Energy bounds for the spin-1 XX–Heisenberg chain with bonds from the substitution A → ABB, B → AAA

An infinite chain has spins Sₙ of length 1 (ħ = 1). A bond of type A adds SˣₙSˣₙ₊₁ + SʸₙSʸₙ₊₁ to H, and one of type B adds 0.75 Sₙ·Sₙ₊₁. The letters are those of the infinite word that A → ABB, B → AAA generates. Bound the ground-state energy per site, e.

Bounds are rounded outwards (lower ones down, upper ones up). Gaps come from the printed bounds.

The word begins ABBAAAAAAABBABBABBABBABB. The letter counts transform by [[1, 3], [2, 0]], with leading eigenvalue 3, so A and B have frequencies 3/5 and 2/5. Counting longer words in the substituted ones gives theirs likewise. Share each term equally among the windows of three spins that hold it. H is the sum of the windows' operators, so e is at least the mean of their lowest levels.

bonds | frequency | operator | lowest level
AA | 2/5 | 0.5 (Sˣ₁Sˣ₂ + Sʸ₁Sʸ₂) + 0.5 (Sˣ₂Sˣ₃ + Sʸ₂Sʸ₃) | −√6/2 ≈ −1.2247
AB | 1/5 | 0.5 (Sˣ₁Sˣ₂ + Sʸ₁Sʸ₂) + 0.375 S₂·S₃ | −1.1807
BA | 1/5 | 0.375 S₁·S₂ + 0.5 (Sˣ₂Sˣ₃ + Sʸ₂Sʸ₃) | −1.1807
BB | 1/5 | 0.375 S₁·S₂ + 0.375 S₂·S₃ | −1.125

So e ≥ −1.1872.

On four spins equal shares give −1.1670. Shares may depend on the word, if they still add up along the chain. These optimized and rounded ones do better:

bonds | frequency | operator | lowest level
AAA | 1/3 | 0.2 (Sˣ₁Sˣ₂ + Sʸ₁Sʸ₂) + 0.6 (Sˣ₂Sˣ₃ + Sʸ₂Sʸ₃) + 0.2 (Sˣ₃Sˣ₄ + Sʸ₃Sʸ₄) | −1.1821
AAB | 1/15 | 0.2 (Sˣ₁Sˣ₂ + Sʸ₁Sʸ₂) + 0.5 (Sˣ₂Sˣ₃ + Sʸ₂Sʸ₃) + 0.15 S₃·S₄ | −1.0343
ABB | 1/5 | 0.3 (Sˣ₁Sˣ₂ + Sʸ₁Sʸ₂) + 0.4 S₂·S₃ + 0.25 S₃·S₄ | −1.3049
BAA | 1/15 | 0.1 S₁·S₂ + 0.5 (Sˣ₂Sˣ₃ + Sʸ₂Sʸ₃) + 0.2 (Sˣ₃Sˣ₄ + Sʸ₃Sʸ₄) | −0.9654
BAB | 2/15 | 0.1 S₁·S₂ + 0.4 (Sˣ₂Sˣ₃ + Sʸ₂Sʸ₃) + 0.15 S₃·S₄ | −0.8245
BBA | 1/5 | 0.2 S₁·S₂ + 0.4 S₂·S₃ + 0.3 (Sˣ₃Sˣ₄ + Sʸ₃Sʸ₄) | −1.2299

So e ≥ −1.1443.

On five spins equal shares give −1.1359. These optimized and rounded ones do better:

bonds | frequency | operator | lowest level
AAAA | 4/15 | 0.15 (Sˣ₁Sˣ₂ + Sʸ₁Sʸ₂) + 0.35 (Sˣ₂Sˣ₃ + Sʸ₂Sʸ₃) + 0.35 (Sˣ₃Sˣ₄ + Sʸ₃Sʸ₄) + 0.15 (Sˣ₄Sˣ₅ + Sʸ₄Sʸ₅) | −1.1541
AAAB | 1/15 | 0.15 (Sˣ₁Sˣ₂ + Sʸ₁Sʸ₂) + 0.2 (Sˣ₂Sˣ₃ + Sʸ₂Sʸ₃) + 0.15 (Sˣ₃Sˣ₄ + Sʸ₃Sʸ₄) + 0.05 S₄·S₅ | −0.6486
AABB | 1/15 | 0.3 (Sˣ₁Sˣ₂ + Sʸ₁Sʸ₂) + 0.7 (Sˣ₂Sˣ₃ + Sʸ₂Sʸ₃) + 0.5 S₃·S₄ + 0.2 S₄·S₅ | −2.1385
ABBA | 1/5 | 0 | 0
BAAA | 1/15 | 0.05 S₁·S₂ + 0.15 (Sˣ₂Sˣ₃ + Sʸ₂Sʸ₃) + 0.2 (Sˣ₃Sˣ₄ + Sʸ₃Sʸ₄) + 0.15 (Sˣ₄Sˣ₅ + Sʸ₄Sʸ₅) | −0.6486
BABB | 2/15 | 0.15 S₁·S₂ + 0.5 (Sˣ₂Sˣ₃ + Sʸ₂Sʸ₃) + 0.4 S₃·S₄ + 0.2 S₄·S₅ | −1.6319
BBAA | 1/15 | 0.2 S₁·S₂ + 0.5 S₂·S₃ + 0.7 (Sˣ₃Sˣ₄ + Sʸ₃Sʸ₄) + 0.3 (Sˣ₄Sˣ₅ + Sʸ₄Sʸ₅) | −2.1385
BBAB | 2/15 | 0.2 S₁·S₂ + 0.4 S₂·S₃ + 0.5 (Sˣ₃Sˣ₄ + Sʸ₃Sʸ₄) + 0.15 S₄·S₅ | −1.6319

So e ≥ −1.1146.

From above, cut the chain into blocks in symmetrized ground states, so that cut bonds average to zero. For example, open blocks have ground energies −1.414 for A, −1.500 for B, −3.575 for AAA, −3.522 for AAB, −3.434 for ABB and −3.495 for BAB. Optimized cuts give e ≤ −0.724 for blocks of up to 2 spins, −0.875 for 4, −0.938 for 6, −0.971 for 8 and −0.991 for 10. With up to six, the main blocks are ABBAB (28% of the spins), AAAAA (20%) and ABBAA (15%). After 6 substitutions A and B become blocks of 729 and 729 spins that tile the chain with the frequencies of A and B. On them, matrix-product states of bond dimension 16 have energies of at most −785.28 and −779.10, so the mean energy over the mean length gives e ≤ −1.073.

In the optimized lower bounds below, each window may pass to the next any operator on their common spins, which can beat the shares printed above. A gap is the distance to −1.073, as a fraction of |e| ≈ 1.073.

spins | words | equal shares | gap | optimized | gap | time
3 | 4 | −1.1872 | 11% | −1.176 | 9.6% | 0.3 s
4 | 6 | −1.1670 | 8.8% | −1.1358 | 5.9% | 1 s
5 | 8 | −1.1359 | 5.9% | −1.109 | 3.4% | 13 s

Hence −1.109 ≤ e ≤ −1.073. The lower bound comes from the optimized windows of five spins in this table, by a separate certificate that is not printed.